Nine impenetrable particles of unequal masses

Point particles of masses 6, 6, 1, 4, 1, 4, 6, 6 and 6 keep that order in a hard box of length 1. H = −Σ(1/mᵢ)∂ᵢ², and ψ vanishes at every contact, so this is a billiard in a 9-simplex. Bound its ground energy E, in units of π².

Bounds are rounded outwards (lower ones down, upper ones up). Percentages come from the printed bounds.

Equal masses m are free fermions with E = 285/m, and adding mass lowers E, so 95/2 ≤ E ≤ 285.

Let s₀, …, s₉ be the gaps. Their product φ is positive, and its local energy Hφ/φ, whose minimum is a lower bound (Barta), is 1/(3s₀s₁) + 1/(3s₁s₂) + 2/(s₂s₃) + 1/(2s₃s₄) + 2/(s₄s₅) + 1/(2s₅s₆) + 1/(3s₆s₇) + 1/(3s₇s₈) + 1/(3s₈s₉). Apply AM–GM with the weights (5, 2, 8, 2, 8, 3, 3, 3, 4)/38. The resulting monomial is least at s = (5, 7, 10, 10, 10, 11, 6, 6, 7, 4)/76, so π²E ≥ 8×38³/(4⁴·5⁵·6¹²·7¹⁴·8¹⁸·10³⁰·11¹¹·12⁵·18⁶·24⁴·30⁵)^(1/38), or E ≥ 54.59.

Dropping the kinetic energy of every (k + 1)-th particle turns it into a wall that may stand anywhere. A block between walls costs e/length², and by Hölder the blocks together cost at least (Σ∛e)³. Unequal blocks are triangles and tetrahedra, certified by finite elements. Their e and all cube roots are rounded down.

k | frozen particles | blocks' masses and e | cost
1 | 1, 3, 5, 7, 9 | (6) 1/6; (4) 1/4; (4) 1/4; (6) 1/6 | (0.550 + 0.629 + 0.629 + 0.550)³ ≥ 13.11
1 | 2, 4, 6, 8 | (6) 1/6; (1) 1; (1) 1; (6) 1/6; (6) 1/6 | (0.550 + 1 + 1 + 0.550 + 0.550)³ ≥ 48.62
2 | 1, 4, 7 | (6, 1) 2.475; (1, 4) 2.812; (6, 6) 5/6 | (1.352 + 1.411 + 0.941)³ ≥ 50.81
2 | 2, 5, 8 | (6) 1/6; (1, 4) 2.812; (4, 6) 1.031; (6) 1/6 | (0.550 + 1.411 + 1.010 + 0.550)³ ≥ 43.65
2 | 3, 6, 9 | (6, 6) 5/6; (4, 1) 2.812; (6, 6) 5/6 | (0.941 + 1.411 + 0.941)³ ≥ 35.70
3 | 1, 5, 9 | (6, 1, 4) 5.466; (4, 6, 6) 2.713 | (1.761 + 1.394)³ ≥ 31.40
3 | 2, 6 | (6) 1/6; (1, 4, 1) 10.34; (6, 6, 6) 7/3 | (0.550 + 2.178 + 1.326)³ ≥ 66.62
3 | 3, 7 | (6, 6) 5/6; (4, 1, 4) 6.027; (6, 6) 5/6 | (0.941 + 1.819 + 0.941)³ ≥ 50.69
3 | 4, 8 | (6, 6, 1) 5.220; (1, 4, 6) 5.678; (6) 1/6 | (1.734 + 1.784 + 0.550)³ ≥ 67.31

Each particle moves in k of its k + 1 rows, so E ≥ 13.11 + 48.62 ≥ 61.73, E ≥ (50.81 + 43.65 + 35.70)/2 ≥ 65.08 and E ≥ (31.40 + 66.62 + 50.69 + 67.31)/3 ≥ 72.00. From above, try Πsᵃ, with a power a for each gap.

gap | adjacent Σ1/m | a | Σ(1/m)/(2a − 1) | mean s
s₀ | 1/6 | 1 | 1/6 | 3/38 = 0.079
s₁ | 1/6 + 1/6 = 1/3 | 5/4 | 2/9 | 3.5/38 = 0.092
s₂ | 1/6 + 1 = 7/6 | 7/4 | 7/15 | 4.5/38 = 0.118
s₃ | 1 + 1/4 = 5/4 | 7/4 | 1/2 | 4.5/38 = 0.118
s₄ | 1/4 + 1 = 5/4 | 7/4 | 1/2 | 4.5/38 = 0.118
s₅ | 1 + 1/4 = 5/4 | 7/4 | 1/2 | 4.5/38 = 0.118
s₆ | 1/4 + 1/6 = 5/12 | 5/4 | 5/18 | 3.5/38 = 0.092
s₇ | 1/6 + 1/6 = 1/3 | 5/4 | 2/9 | 3.5/38 = 0.092
s₈ | 1/6 + 1/6 = 1/3 | 5/4 | 2/9 | 3.5/38 = 0.092
s₉ | 1/6 | 1 | 1/6 | 3/38 = 0.079

With Σ(2a + 1) = 38 and the fourth column's sum, Dirichlet's integral gives π²E ≤ 37×36×(146/45)/4. A polynomial factor improves on it:

degree | terms | E ≤ | excess over 72.00 | time
0 | 1 | 109.5 | 52% | 9 ms
1 | 10 | 105.2 | 46% | 9 ms
2 | 55 | 98.01 | 36% | 20 ms
3 | 220 | 94.49 | 31% | 90 ms

So 72.00 ≤ E ≤ 94.49, where the lower bound is that of k = 3. The last trial state has the mean gaps (0.070, 0.085, 0.126, 0.129, 0.130, 0.130, 0.091, 0.085, 0.085, 0.069).